Building a superpotential for the Tietz potential, one function at a time

In the continuum in three dimensions, H = −½∇² + V(r) in atomic units, with V(r) = −20/(r(1 + r)²). Bound the lowest level E with ℓ = 0 and with ℓ = 1 by factorizing H. Errors are relative to the binding energy.

Bounds are rounded outwards (lower ones down, upper ones up). Errors come from the printed numbers, unless stated otherwise.

For ℓ = 0 and any φ(r), let A = d/dr − 1/r + φ. On reduced radial functions H = ½A†A + L, where L = V + ½(φ′ + 2φ/r − φ²), so E ≥ inf L (Barta), as A†A ≥ 0. If the solution of Au = 0 has a finite norm and energy, it gives the upper bound ⟨L⟩. Maximizing inf L is a convex problem. Of 27 candidate terms, each step adds the one that does best and can be rounded and proved in interval arithmetic, with near ties going to the shorter formula. A few of the others, picked by rank, are compared with it, using unrounded and uncertified optima. The tables give each step's bounds, L at a few radii, and the time to round and prove the lower bound. Errors are measured from the middle of the node count's interval.

1. Alone, a constant leaves an error of 22%. Using 1/(0.2 + r) instead would make it 1.1 times as large, and using e^(−5r) instead would make it 1.3 times as large. With φ = 20, L = 20/r − 200 − 20/(r(1 + r)²) ≥ −200, tightest at r = ∞. Here u = r exp(−20r).
2. Adding 1/(0.2 + r) removes 94% of the error. That gain would be 98% as large with e^(−5r), 56% with 1/r and under 1% with r e^(−25r²). With φ = 18.2 + 0.42/(0.2 + r), L = 18.2/r − 165.62 + 0.42/(r(0.2 + r)) − 7.644/(0.2 + r) − 0.2982/(0.2 + r)² − 20/(r(1 + r)²) ≥ −166.3, tightest at r ≈ 0.045. Here u = r (0.2 + r)^(−0.42) exp(−18.2r).
3. Adding r e^(−5r) removes 98% of the error. That gain would be 99.9% as large with e^(−10r), 92% with r/√(0.01 + r²) and under 1% with 1/r. With φ = 18.1 + 0.382/(0.2 + r) + 6.316r e^(−5r), L = 18.1/r − 163.805 + 0.382/(r(0.2 + r)) − 6.9142/(0.2 + r) − 0.263962/(0.2 + r)² − 20/(r(1 + r)²) + 9.474e^(−5r) − 130.1096r e^(−5r) − 2.412712r e^(−5r)/(0.2 + r) − 19.945928r²e^(−10r) ≥ −164.049, tightest at r ≈ 0.029 and 0.096.

A validated node count gives −163.999787 < E < −163.999786.
step | lower | error | upper | error | L(0.008) | L(0.034) | L(0.067) | L(0.12) | L(0.2) | time
1 | −200 | 22% | −163.979 | 0.013% | −160 | −162 | −164 | −166 | −169 | 9 ms
2 | −166.3 | 1.4% | −163.988 | 0.0072% | −142.3 | −165.8 | −165.5 | −162.7 | −159.8 | 60 ms
3 | −164.049 | 0.030% | −163.99967 | 0.000071% | −163.543 | −164.045 | −164.034 | −164.026 | −163.549 | 0.1 s

Refitting without one term multiplies the final unrounded error by 61 (a constant), 770 (1/(0.2 + r)) and 46 (r e^(−5r)).

For ℓ = 1, L = V + ½(φ′ + 4φ/r − φ²).

1. Alone, 1/(1 + r) leaves an error of 12%. Using e^(−r) instead would make it 1.3 times as large, and using 1/√r instead would make it 5.0 times as large. With φ = 11/(1 + r), L = 22/(r(1 + r)) − 20/(r(1 + r)²) − 66/(1 + r)² ≥ −23.7, tightest at r ≈ 0.19. Here u = r² (1 + r)⁻¹¹.
2. Adding a constant removes 98% of the error. That gain would be 99% as large with r/(1 + r²). With φ = 4.35/(1 + r) + 5.65, L = 11.3/r − 15.96125 + 8.7/(r(1 + r)) − 24.5775/(1 + r) − 20/(r(1 + r)²) − 11.63625/(1 + r)² ≥ −21.231, tightest at r ≈ 0.26. Here u = r² (1 + r)^(−4.35) exp(−5.65r).
3. Adding e^(−r) removes 98% of the error. That gain would be 99% as large with r e^(−2r). With φ = 5.84/(1 + r) + 5.512 − 1.35074e^(−r), L = 11.024/r − 15.191072 + 11.68/(r(1 + r)) − 32.19008/(1 + r) − 20/(r(1 + r)²) − 19.9728/(1 + r)² − 2.70148e^(−r)/r + 8.12064888e^(−r) + 7.8883216e^(−r)/(1 + r) − 0.9122492738e^(−2r) ≥ −21.1841, tightest at r ≈ 0.14 and 0.37.

A validated node count gives −21.1829024 < E < −21.1829023.
step | lower | error | upper | error | L(0.06) | L(0.15) | L(0.26) | L(0.41) | L(0.7) | time
1 | −23.7 | 12% | −20.86 | 1.5% | −9.5 | −23.2 | −22.9 | −19.7 | −14.2 | 20 ms
2 | −21.231 | 0.23% | −21.18272 | 0.00086% | −21.043 | −21.183 | −21.231 | −21.171 | −20.878 | 60 ms
3 | −21.1841 | 0.0057% | −21.18290158 | 3.6×10⁻⁶% | −21.1747 | −21.1840 | −21.1836 | −21.1839 | −21.1646 | 0.1 s

At step 3 the dual optimum (uncertified), the lowest-energy distribution that these terms can't rule out, puts probabilities 0.41 and 0.59 at r ≈ 0.138 and 0.375. Its ⟨r⟩ ≈ 0.278 and ⟨V⟩ ≈ −62.5 compare with the true 0.279 and −62.6.

These factorizations alone put the excitation energy between 142.815 and 142.867.